Can H₅⁴⁺ as a piece of the face-centred cubic lattice hold together at any size?

Nuclei 1–5, each of charge 1, are fixed at (0,0,0), (0,1,1), (0,2,0), (1,1,0) and (2,1,1), in units of a/√2. An electron in ℝ³, at distances r₁, …, r₅ from them, has H = −½Δ − 1/r₁ − … − 1/r₅ in atomic units. Does its ground energy E(a), plus the nuclear repulsion, ever fall below hydrogen's −0.5? If the charges are multiplied by t, below which t* does some size fall under the scaled atom's −0.5t²?

Bounds are rounded outwards (lower ones down, upper ones up), with coefficients of −1/a² rounded up and sizes after "up to" rounded down. The gap comes from the printed bounds.

The point group Cs makes the sites within {1,3} equivalent. The repulsion is u/a with u = 6/1 + 2/1.41 + 2/1.73, which with exact distances is between 8.56 and 8.57. So H₅⁴⁺ can be bound only where B = a(−0.5 − E) exceeds u.

Large a. For any vector field F, ‖∇ψ + Fψ‖² ≥ 0 shows that E is above the least value of W = potential + ½div F − ½F². Take F radial, of size Z(1 − r²/(0.5a)²), within 0.5a of each nucleus Z, and zero elsewhere. There the other charges Z′, at distances xa, attract by at most Φ/a + Gr/a², with Φ = Σ Z′/x and G = Σ Z′/(x(x − 0.5)). So W ≥ −Z²/2 − Φ/a − Gr/a² + (Z²r²/2 − 2Zr)/(0.5a)². Minimizing over r leaves −Z²/2 − Φ/a − (2 + 0.25G/Z)²/(0.5a²). Outside, W is harmonic, and it jumps up on leaving a sphere, so it is no lower. With exact distances and Φ and G rounded up, E is above the least of these:
site 1: Φ = 2/1 + 1/1.41 + 1/1.73 ≈ 3.29 and G = 2/(1×0.5) + 1/(1.41×0.914) + 1/(1.73×1.23) ≈ 5.25, giving −0.5 − 3.29/a − 22/a²;
site 2: Φ = 3/1 + 1/1.41 ≈ 3.71 and G = 3/(1×0.5) + 1/(1.41×0.914) ≈ 6.78, giving −0.5 − 3.71/a − 27.4/a²;
site 4: Φ = 4/1 ≈ 4 and G = 4/(1×0.5) ≈ 8, giving −0.5 − 4/a − 32/a²;
site 5: Φ = 1/1 + 1/1.41 + 2/1.73 ≈ 2.87 and G = 1/(1×0.5) + 1/(1.41×0.914) + 2/(1.73×1.23) ≈ 3.72, giving −0.5 − 2.87/a − 17.2/a².

Small a. E rises with a (Lieb–Simon) from the united atom's −12.5, so B ≤ u up to a = 8.56/12 ≥ 0.71. Birman–Schwinger floors carry that on. They keep 4 shells of Sturmians a site, and overstate the attraction by giving all later shells the next one's strength, 1/5:
E(0.71) ≥ −5.4 covers a ≤ 8.56/4.9, so up to 1.7.
E(1.7) ≥ −3.02 covers a ≤ 8.56/2.52, so up to 3.3.
E(3.3) ≥ −1.91 covers a ≤ 8.56/1.41, so up to 6.
E(6) ≥ −1.63 covers a ≤ 8.56/1.13, so up to 7.5.
From 7.5 on, the large-a formula gives B ≤ 8.3 ≤ 8.56. So no size of this H₅⁴⁺ is bound. With 1, 2 and 3 shells the steps only get to 2.1, 3.8 and 5.6. It takes 4 steps with 4 shells (0.1 s) and 4 steps with 6 shells (0.3 s).

Charges times t, at size a/t, have t² times the energy and t³ times the repulsion, so t* = sup B/u. (Below it the cluster beats one atom and bare nuclei, though it may still break up in other ways.) The floors below use 10 shells, or where starred Neumann bracketing with a sphere around each nucleus. Between rows E rises, and a²E lies above its chord, being a minimum of functions linear in a. That gives a ceiling on B throughout the stretch from the row before. The last column, from Gaussians, is uncertified.
a | E ≥ | B ≤ | B ≤, throughout | B ≈
0.5 | −6.552 | 3.03 | 3.28 | 3.02
1 | −4.340 | 3.84 | 3.84 | 3.84
1.5 | −3.282 | 4.18 | 4.18 | 4.17
2 | −2.658 | 4.32 | 4.32 | 4.31
2.5 | −2.246 | 4.37 | 4.37 | 4.36
3 | −1.955 | 4.37 | 4.38 | 4.35
4 | −1.573 | 4.30 | 4.38 | 4.26
5 | −1.344 | 4.22 | 4.30 | 4.15
6 | −1.201 | 4.21 | 4.24 | 4.08
8 | −1.049 | 4.40 | 4.41 | 4.02
10 | −0.9775 | 4.78 | 4.78 | 4.01
12 | −0.9448 | 5.34 | 5.34 | 4.01
15 | −0.8937* | 5.91 | 5.91 | 4.00
20 | −0.7737* | 5.48 | 5.93 | 4.00
Beyond 20, the large-a formula gives B ≤ 5.6. At a = 2.5 a Sturmian trial function has E ≤ −2.237, so B reaches 4.34. The ceiling 5.93 comes from 15 ≤ a ≤ 20, where B is really about 4.00, so most of the slack there is in the floors. So 4.34/8.57 ≤ t* ≤ 5.93/8.56, or t* is in [0.506, 0.693], a gap of 37% of the lower end.